Three charges in a plane: a lower bound from the local energy, built term by term

Particles 1, 2 and 3 move in the xy plane with masses 1, 1 and 0.5 and charges −1, −1 and 4, and their centre of mass is at rest. The distances of 1 and 2 from 3 are a and b, and from each other u. Throughout, ∇² stands for Σ∇ᵢ²/mᵢ and ∇f·∇g for Σ∇ᵢf·∇ᵢg/mᵢ, summed over the moving particles. E is the ground-state energy. In units with ħ = 1, in which the Coulomb energy of unit charges at unit distance is 1,
  H = −∇²/2 + V, with V = −4/a − 4/b + 1/u.
A large variational calculation gives E ≈ −19.6818 (computed), and the continuum starts at −32/3. The task is to prove a lower bound without a basis set.

The configurations are |a − b| ≤ u ≤ a + b. The cosines of the triangle's angles at 1, 2 and 3 are c₁ = (a² + u² − b²)/(2au), c₂ = (b² + u² − a²)/(2bu) and c = (a² + b² − u²)/(2ab). The lowest state is unique and has no nodes, so it is a function of a, b and u that is symmetric in a and b. With Δ = ∇²,
  |∇a|² = 3, |∇b|² = 3, |∇u|² = 2, ∇a·∇b = 2c, ∇a·∇u = c₁, ∇b·∇u = c₂, Δa = 3/a, Δb = 3/b, Δu = 2/u.

The local energy of φ = exp(−S) is
  W = Hφ/φ = V + ΔS/2 − |∇S|²/2.
For any state ψ of this form, integration by parts gives ⟨ψ|H − W|ψ⟩ = ∫|∇ψ − ψ∇φ/φ|²/2 ≥ 0, so E ≥ inf W (Barta's inequality). Here S must be finite inside the region. It may have cusps, but no kink across a surface, which would add a delta function to W. W is concave in the coefficients of S, so optimizing them is a convex problem with one constraint for each configuration, and only a few constraints are active. Adding a multiple of f to S changes W at the rate Δf/2 − ∇S·∇f. It can raise the best bound by at most its coefficient times the sum of these rates, weighted by the active constraints' Lagrange multipliers. Limits are for ε → 0⁺. Where W diverges, the constraint is that its leading coefficient is not negative, and the rates are those of that coefficient. The rates use the printed coefficients. Multipliers and optimized values are only computed. The multipliers add up to 1, apart from those where W diverges, and negligible ones are left out. “Proved” means that W ≥ the bound, with its denominators cleared, was verified rigorously for all configurations by Bernstein subdivision. Proved bounds are rounded down, and the gaps and their percentages come from the bounds and E as printed.

Start with S = α(a + b) + βu, for which
  W = (3α − 8)/(2a) + (3α − 8)/(2b) + (β + 1)/u − 3α² − β² − 2α²c − αβc₁ − αβc₂.
With β = 0 and α = 2.67, E ≥ −35.7 is proved, which leaves a gap of 16 to the computed E.
At the optimum, the active constraints are:
  (1) a = 1/ε + 0.5, b = 0.5, u = 1/ε (particle 1 far away, in line on the same side of 3): W → −5α² − β² + 3α − 8, multiplier 1
  (2) a = 0.5 + ε, b = ε, u = 0.5 (particle 2 at 3, in line on the same side of 3): εW → 3α/2 − 4, multiplier 16
Constraint (1) lies on a = 1/ε + b, u = 1/ε, where
  W → (3α − 8)/(2b) − 3(5α/3 + β/3)²/2 − 5(α − β)²/6.

Each new term comes from a scan of simple ones, with constants sized from the variational wave function. Every candidate in turn is added, with all the coefficients roughly optimized, and one is picked by how much of the gap it closes, with a penalty for a long Δf. The other candidates shown are sampled afterwards, favouring those that gain, but leaving out any that beat it or nearly tie. Pairs of the candidates shown are tried too, though some may be skipped. A pair is kept only if it looks clearly better than those tried that include the term picked and have no tiny coefficient. The search also tries dropping a term that it added earlier, or changing any constant in it. These tries are reported only when they are adopted.

Round 1. About 120 candidates are tried for a term γf, including these:
  f = ln(0.2 + a²) + ln(0.2 + b²), Δf = 12/(0.2 + a²) − 12a²/(0.2 + a²)² + 12/(0.2 + b²) − 12b²/(0.2 + b²)².
  f = b²/(0.3 + a + u) + a²/(0.3 + b + u).
  f = b²/(a + u) + a²/(b + u), Δf = 12/(a + u) − 3b²/(a(a + u)²) − 2b²/(u(a + u)²) − 4b(2c + c₂)/(a + u)² + 2b²(5 + 2c₁)/(a + u)³ + 12/(b + u) − 3a²/(b(b + u)²) − 2a²/(u(b + u)²) − 4a(2c + c₁)/(b + u)² + 2a²(5 + 2c₂)/(b + u)³.
  f = ln(0.05 + (a − b)²), Δf = 6(a − b)/(a(0.05 + (a − b)²)) − 6(a − b)/(b(0.05 + (a − b)²)) + 4(3 − 2c)/(0.05 + (a − b)²) + 8(2c − 3)(a − b)²/(0.05 + (a − b)²)².
  f = b²/(3 + a + u) + a²/(3 + b + u).
  f = ab/(a + b + u), Δf = (a⁴ − 2a³b + 3a³u + 4a²u² − 2ab³ − 4abu² + b⁴ + 3b³u + 4b²u² − 2u⁴)/(abu(a + b + u)²).
  f = ln(0.05 + a²) + ln(0.05 + b²), Δf = 12/(0.05 + a²) − 12a²/(0.05 + a²)² + 12/(0.05 + b²) − 12b²/(0.05 + b²)².
The rates are left out, because not all their weighted sums are reliable.
With all the coefficients optimized again:
  f | best γ | bound
  ln(0.2 + a²) + ln(0.2 + b²) | no gain (meaning under about 1% of what is left to gain)
  b²/(0.3 + a + u) + a²/(0.3 + b + u) | −0.79 | −26.0
  b²/(a + u) + a²/(b + u) | −0.14 | −32.4
  ln(0.05 + (a − b)²) | no gain
  b²/(3 + a + u) + a²/(3 + b + u) | −1.1 | −30.3
  ab/(a + b + u) | 0.61 | −32.5
  ln(0.05 + a²) + ln(0.05 + b²) | no gain
Keep b²/(0.3 + a + u) + a²/(0.3 + b + u), so that S = α(a + b) + βu + γ(b²/(0.3 + a + u) + a²/(0.3 + b + u)).
With γ = −0.8, β = 0.9 and α = 2.67, E ≥ −26.1 is proved, which leaves a gap of 6.4.
At the optimum, the active constraints are:
  (1) a = 0.18, b = 0.18, u = 0.2 (67° apart as seen from 3): multiplier 0.63
  (2) a = 1/ε² + 1/ε, b = 1/ε, u = 1/ε² (both far away, in line on the same side of 3): W → −5α² − 5αγ − β² − βγ − 3γ²/2, multiplier 0.37
  (3) a = ε + ε², b = ε², u = ε (both at 3, in line on the same side of 3): ε²W → 3α/2 − 4, multiplier 6.4

Round 2. About 120 candidates are tried for a term δf, including these:
  f = 1/(2 + a + b), Δf = −3/(a(2 + a + b)²) − 3/(b(2 + a + b)²) + 4(3 + 2c)/(2 + a + b)³.
  f = u²/(0.5 + a + b + u), Δf = 8/(0.5 + a + b + u) − 3u²/(a(0.5 + a + b + u)²) − 3u²/(b(0.5 + a + b + u)²) − 2u(5 + 2c₁ + 2c₂)/(0.5 + a + b + u)² + 4u²(4 + 2c + c₁ + c₂)/(0.5 + a + b + u)³.
  f = ln(0.3 + u²), Δf = 8/(0.3 + u²) − 8u²/(0.3 + u²)².
  f = (b − u)²/(0.3 + a)² + (a − u)²/(0.3 + b)².
With all the coefficients optimized again:
  f | rates at (1), (2), (3) | weighted sum | best δ | bound
  1/(2 + a + b) | 0.90, 0, −0.38 | −1.9 | −0.54 | −25.4
  u²/(0.5 + a + b + u) | 1.4, 4.9, 0 | 2.7 | 2.8 | −22.2
  ln(0.3 + u²) | 5.0, 0, 0 | 3.2 | 0.40 | −24.9
  (b − u)²/(0.3 + a)² + (a − u)²/(0.3 + b)² | 35, 0, 0 | 22 | 0.098 | −24.8
Keep u²/(0.5 + a + b + u), so that S = α(a + b) + βu + γ(b²/(0.3 + a + u) + a²/(0.3 + b + u)) + δu²/(0.5 + a + b + u).
With δ = 2.8, γ = −0.67, β = −0.46 and α = 2.73, E ≥ −22.3 is proved, which leaves a gap of 2.6.
At the optimum, the active constraints are:
  (1) a = 0.235, b = 0.215, u = 0.222 (59° apart as seen from 3): multiplier 0.78
  (2) a = 0.925, b = 0.024, u = 0.949 (in line on opposite sides of 3): multiplier 0.1
  (3) a = 1.15/ε, b = 1.15/ε, u = 0.3/ε (both far away, 15° apart as seen from 3): multiplier 0.1
  (4) a = 0.179, b = 0.037, u = 0.142 (in line on the same side of 3): multiplier 0.02

Round 3. About 120 candidates are tried for a term ηf, including these:
  f = ln(0.3 + u²).
  f = au/(a + b + u) + bu/(a + b + u), Δf = (2a³b − 2a³u + 4a²b² − 2a²bu + 2a²u² + 2ab³ − 2ab²u − au³ − 2b³u + 2b²u² − bu³ + 4u⁴)/(abu(a + b + u)²).
  f = u²/(0.2 + u), Δf = 8/(0.2 + u) − 10u/(0.2 + u)² + 4u²/(0.2 + u)³.
  f = u/(2 + a + b), Δf = 2/(u(2 + a + b)) − 2(c₁ + c₂)/(2 + a + b)² − 3u/(a(2 + a + b)²) − 3u/(b(2 + a + b)²) + 4u(3 + 2c)/(2 + a + b)³.
  f = b²/(a + u) + a²/(b + u).
  f = ln(0.5 + a + b + u), Δf = 3/(a(0.5 + a + b + u)) + 3/(b(0.5 + a + b + u)) + 2/(u(0.5 + a + b + u)) − 2(4 + 2c + c₁ + c₂)/(0.5 + a + b + u)².
  f = (a − u)²/(3 + a + u)³ + (b − u)²/(3 + b + u)³.
With all the coefficients optimized again:
  f | rates at (1), (2), (3), (4) | weighted sum | best η | bound
  ln(0.3 + u²) | 5.4, −11, 0, 11 | 3.3 | 0.15 | −21.84
  au/(a + b + u) + bu/(a + b + u) | −2.2, 13, −2.2, −0.13 | −0.64 | −0.51 | −22.08
  u²/(0.2 + u) | 1.9, −6.0, −2.5, 6.3 | 0.76 | 0.30 | −22.04
  u/(2 + a + b) | 0.59, −8.5, 0, 2.4 | −0.34 | −0.19 | −22.16
  b²/(a + u) + a²/(b + u) | 8.5, −28, −16, −28 | 1.7 | no gain
  ln(0.5 + a + b + u) | −8.4, 20, 0, 28 | −4.0 | −0.018 | −22.17
  (a − u)²/(3 + a + u)³ + (b − u)²/(3 + b + u)³ | 0.19, −2.2, 0, 0.13 | −0.069 | −0.87 | −22.17
Keep ln(0.3 + u²), so that S = α(a + b) + βu + γ(b²/(0.3 + a + u) + a²/(0.3 + b + u)) + δu²/(0.5 + a + b + u) + η ln(0.3 + u²).
With η = 0.15, δ = 3, γ = −0.71, β = −0.78 and α = 2.774, E ≥ −21.9 is proved, which leaves a gap of 2.2.
At the optimum, the active constraints are:
  (1) a = 0.418, b = 0.407, u = 0.394 (57° apart as seen from 3): multiplier 0.676
  (2) a = 0.141, b = 0.045, u = 0.096 (in line on the same side of 3): multiplier 0.17
  (3) a = 0.879, b = 0.042, u = 0.921 (in line on opposite sides of 3): multiplier 0.15
  (4) a = 1.1/ε, b = 1.1/ε, u = 0.2/ε (both far away, 10° apart as seen from 3): multiplier 0.004

Round 4. About 120 candidates are tried for a term ζf, including these:
  f = (a − b)²/(0.3 + a + b)², Δf = 6(a − b)/(a(0.3 + a + b)²) − 6(a − b)/(b(0.3 + a + b)²) + 4(3 − 2c)/(0.3 + a + b)² − 6(a − b)²/(a(0.3 + a + b)³) − 6(a − b)²/(b(0.3 + a + b)³) + 12(3 + 2c)(a − b)²/(0.3 + a + b)⁴.
  f = 1/(0.3 + a + b), Δf = −3/(a(0.3 + a + b)²) − 3/(b(0.3 + a + b)²) + 4(3 + 2c)/(0.3 + a + b)³.
  f = u²/(0.3 + a + b), Δf = 8/(0.3 + a + b) − 3u²/(a(0.3 + a + b)²) − 3u²/(b(0.3 + a + b)²) − 4u(c₁ + c₂)/(0.3 + a + b)² + 4u²(3 + 2c)/(0.3 + a + b)³.
  f = 1/(0.3 + a + u) + 1/(0.3 + b + u), Δf = −3/(a(0.3 + a + u)²) − 2/(u(0.3 + a + u)²) + 2(5 + 2c₁)/(0.3 + a + u)³ − 3/(b(0.3 + b + u)²) − 2/(u(0.3 + b + u)²) + 2(5 + 2c₂)/(0.3 + b + u)³.
  f = (a − u)²/(1 + a + u) + (b − u)²/(1 + b + u).
With all the coefficients optimized again:
  f | rates at (1), (2), (3), (4) | weighted sum | best ζ | bound
  (a − b)²/(0.3 + a + b)² | 3.0, −7.9, −45, 0 | −6.1 | −0.042 | −21.64
  1/(0.3 + a + b) | 15, 6.0, −19, 0 | 8.3 | 0.010 | −21.79
  u²/(0.3 + a + b) | 2.5, 8.4, −26, −0.16 | −0.78 | −0.50 | −21.58
  1/(0.3 + a + u) + 1/(0.3 + b + u) | 20, −110, −8.8, 0 | −6.5 | −0.0090 | −21.81
  (a − u)²/(1 + a + u) + (b − u)²/(1 + b + u) | 4.3, 6.7, −32, −12 | −0.80 | −0.10 | −21.76
Keep u²/(0.3 + a + b), so that S = α(a + b) + βu + γ(b²/(0.3 + a + u) + a²/(0.3 + b + u)) + δu²/(0.5 + a + b + u) + η ln(0.3 + u²) + ζu²/(0.3 + a + b).
With ζ = −0.5, η = 0.09, δ = 4.7, γ = −0.71, β = −0.98 and α = 2.77, E ≥ −21.64 is proved, which leaves a gap of 2.0.
At the optimum, the active constraints are:
  (1) a = 0.41, b = 0.157, u = 0.394 (73° apart as seen from 3): multiplier 0.55
  (2) a = 1.1/ε, b = 1.1/ε, u = 0.2/ε (both far away, 10° apart as seen from 3): multiplier 0.19
  (3) a = 0.12, b = 0.042, u = 0.078 (in line on the same side of 3): multiplier 0.15
  (4) a = 0.85, b = 0.05, u = 0.9 (in line on opposite sides of 3): multiplier 0.1
  (5) a = 1/ε² + 0.5/ε, b = 0.5/ε, u = 1/ε² + 1/ε (both far away, in line on opposite sides of 3): W → −α² − 2αβ + αγ − αδ − 2αζ − β² + βγ − βδ − 2βζ − 23γ²/2 + γδ/2 + γζ − δ²/4 − δζ − ζ², multiplier 0.01

Round 5. About 110 candidates are tried for a term κf, including these:
  f = (b − u)²/(0.1 + a) + (a − u)²/(0.1 + b).
  f = abu/(3 + a + b + u)³.
  f = (a − b)²/(0.2 + u), Δf = 6(a − b)/(a(0.2 + u)) − 6(a − b)/(b(0.2 + u)) + 4(3 − 2c)/(0.2 + u) − 2(a − b)²/(u(0.2 + u)²) + 4(a − b)(c₂ − c₁)/(0.2 + u)² + 4(a − b)²/(0.2 + u)³.
  f = ab/(0.3 + a + b), Δf = 3a/(b(0.3 + a + b)) + 3b/(a(0.3 + a + b)) + 4c/(0.3 + a + b) − a(9 + 4c)/(0.3 + a + b)² − b(9 + 4c)/(0.3 + a + b)² + 4ab(3 + 2c)/(0.3 + a + b)³.
  f = ln(0.2 + a²) + ln(0.2 + b²).
  f = u²/(0.3 + a + b)², Δf = 8/(0.3 + a + b)² − 6u²/(a(0.3 + a + b)³) − 6u²/(b(0.3 + a + b)³) − 8u(c₁ + c₂)/(0.3 + a + b)³ + 12u²(3 + 2c)/(0.3 + a + b)⁴.
  f = (a − b)²/(0.5 + u), Δf = 6(a − b)/(a(0.5 + u)) − 6(a − b)/(b(0.5 + u)) + 4(3 − 2c)/(0.5 + u) − 2(a − b)²/(u(0.5 + u)²) + 4(a − b)(c₂ − c₁)/(0.5 + u)² + 4(a − b)²/(0.5 + u)³.
With all the coefficients optimized again:
  f | rates at (1), (2), (3), (4), (5) | weighted sum | best κ | bound
  (b − u)²/(0.1 + a) + (a − u)²/(0.1 + b) | 20, −14, 31, −52, −8.0 | 7.7 | 0.091 | −21.19
  abu/(3 + a + b + u)³ | −0.0068, 0, 0.0085, 0.14, 0 | 0.012 | 17 | −21.45
  (a − b)²/(0.2 + u) | 3.4, 0, −10, −19, 29 | −1.2 | −0.036 | −21.56
  ab/(0.3 + a + b) | −1.4, −5.1, 6.5, 13, −9.3 | 0.44 | 0.12 | −21.55
  ln(0.2 + a²) + ln(0.2 + b²) | 2.6, 0, 37, 26, 0 | 9.6 | 0.015 | −21.48
  u²/(0.3 + a + b)² | 6.1, 0, 20, −31, 0 | 3.3 | 0.099 | −21.41
  (a − b)²/(0.5 + u) | 2.2, 0, −3.8, −15, 29 | −0.57 | no gain
Keep (b − u)²/(0.1 + a) + (a − u)²/(0.1 + b), so that S = α(a + b) + βu + γ(b²/(0.3 + a + u) + a²/(0.3 + b + u)) + δu²/(0.5 + a + b + u) + η ln(0.3 + u²) + ζu²/(0.3 + a + b) + κ((b − u)²/(0.1 + a) + (a − u)²/(0.1 + b)).
With κ = 0.09, ζ = −0.8, η = 0.24, δ = 4.4, γ = −0.8, β = −0.908 and α = 2.76, E ≥ −21.24 is proved, which leaves a gap of 1.6.
At the optimum, the active constraints are:
  (1) a = 0.63, b = 0.63, u = 0.59 (56° apart as seen from 3): multiplier 0.378
  (2) a = 0.147, b = 0.032, u = 0.115 (in line on the same side of 3): multiplier 0.23
  (3) a = 1.05/ε, b = 1.05/ε, u = 0.1/ε (both far away, 5° apart as seen from 3): multiplier 0.17
  (4) a = 1/ε² + 0.5/ε, b = 0.5/ε, u = 1/ε² + 1/ε (both far away, in line on opposite sides of 3): multiplier 0.12
  (5) a = 0.52, b = 0.07, u = 0.59 (in line on opposite sides of 3): multiplier 0.1
  (6) a = 0.6, b = 0.29, u = 0.55 (66° apart as seen from 3): multiplier 0.002
  (7) a = 0.07 + ε, b = 0.07, u = ε (particles 1 and 2 together): εW → β − 98γ/1369 − 28κ/17 + 1, multiplier 0.54

Round 6. About 25 candidates are tried for a term νf, including these:
  f = au/(0.3 + a + u) + bu/(0.3 + b + u).
  f = u²/(0.3 + a + b)².
  f = 1/(0.3 + a + u) + 1/(0.3 + b + u).
  f = (a − u)²/(0.3 + a + u) + (b − u)²/(0.3 + b + u).
  f = 1/(0.5 + a + b + u), Δf = −3/(a(0.5 + a + b + u)²) − 3/(b(0.5 + a + b + u)²) − 2/(u(0.5 + a + b + u)²) + 4(4 + 2c + c₁ + c₂)/(0.5 + a + b + u)³.
  f = ln(0.3 + a + u) + ln(0.3 + b + u), Δf = 3/(a(0.3 + a + u)) + 2/(u(0.3 + a + u)) − (5 + 2c₁)/(0.3 + a + u)² + 3/(b(0.3 + b + u)) + 2/(u(0.3 + b + u)) − (5 + 2c₂)/(0.3 + b + u)².
  f = ln(0.1 + a) + ln(0.1 + b), Δf = 3/(a(0.1 + a)) − 3/(0.1 + a)² + 3/(b(0.1 + b)) − 3/(0.1 + b)².
With all the coefficients optimized again:
  f | best ν | bound
  au/(0.3 + a + u) + bu/(0.3 + b + u) | −0.30 | −20.99
  u²/(0.3 + a + b)² | 0.056 | −21.10
  1/(0.3 + a + u) + 1/(0.3 + b + u) | −0.017 | −20.97
  (a − u)²/(0.3 + a + u) + (b − u)²/(0.3 + b + u) | 0.077 | −21.11
  1/(0.5 + a + b + u) | −0.041 | −21.05
  ln(0.3 + a + u) + ln(0.3 + b + u) | 0.040 | −20.92
  ln(0.1 + a) + ln(0.1 + b) | 0.0062 | −21.11
Keep ln(0.3 + a + u) + ln(0.3 + b + u), so that S = α(a + b) + βu + γ(b²/(0.3 + a + u) + a²/(0.3 + b + u)) + δu²/(0.5 + a + b + u) + η ln(0.3 + u²) + ζu²/(0.3 + a + b) + κ((b − u)²/(0.1 + a) + (a − u)²/(0.1 + b)) + ν(ln(0.3 + a + u) + ln(0.3 + b + u)).
With ν = 0.04, κ = 0.12, ζ = −1, η = 0.2, δ = 4.8, γ = −0.8, β = −1.04 and α = 2.726, E ≥ −20.97 is proved, which leaves a gap of 1.3.

In all, S = 2.726(a + b) − 1.04u − 0.8(b²/(0.3 + a + u) + a²/(0.3 + b + u)) + 4.8u²/(0.5 + a + b + u) + 0.2 ln(0.3 + u²) − u²/(0.3 + a + b) + 0.12((b − u)²/(0.1 + a) + (a − u)²/(0.1 + b)) + 0.04(ln(0.3 + a + u) + ln(0.3 + b + u))
gives E ≥ −20.97. The gap is 8.0% of the first one, and 14% of the binding energy. Optimized, all the terms give −20.92, and leaving out one that was added earlier would give:
  without b²/(0.3 + a + u) + a²/(0.3 + b + u): −30.6
  without u²/(0.5 + a + b + u): −21.9
  without ln(0.3 + u²): −21.10
  without u²/(0.3 + a + b): −21.64
  without (b − u)²/(0.1 + a) + (a − u)²/(0.1 + b): −21.51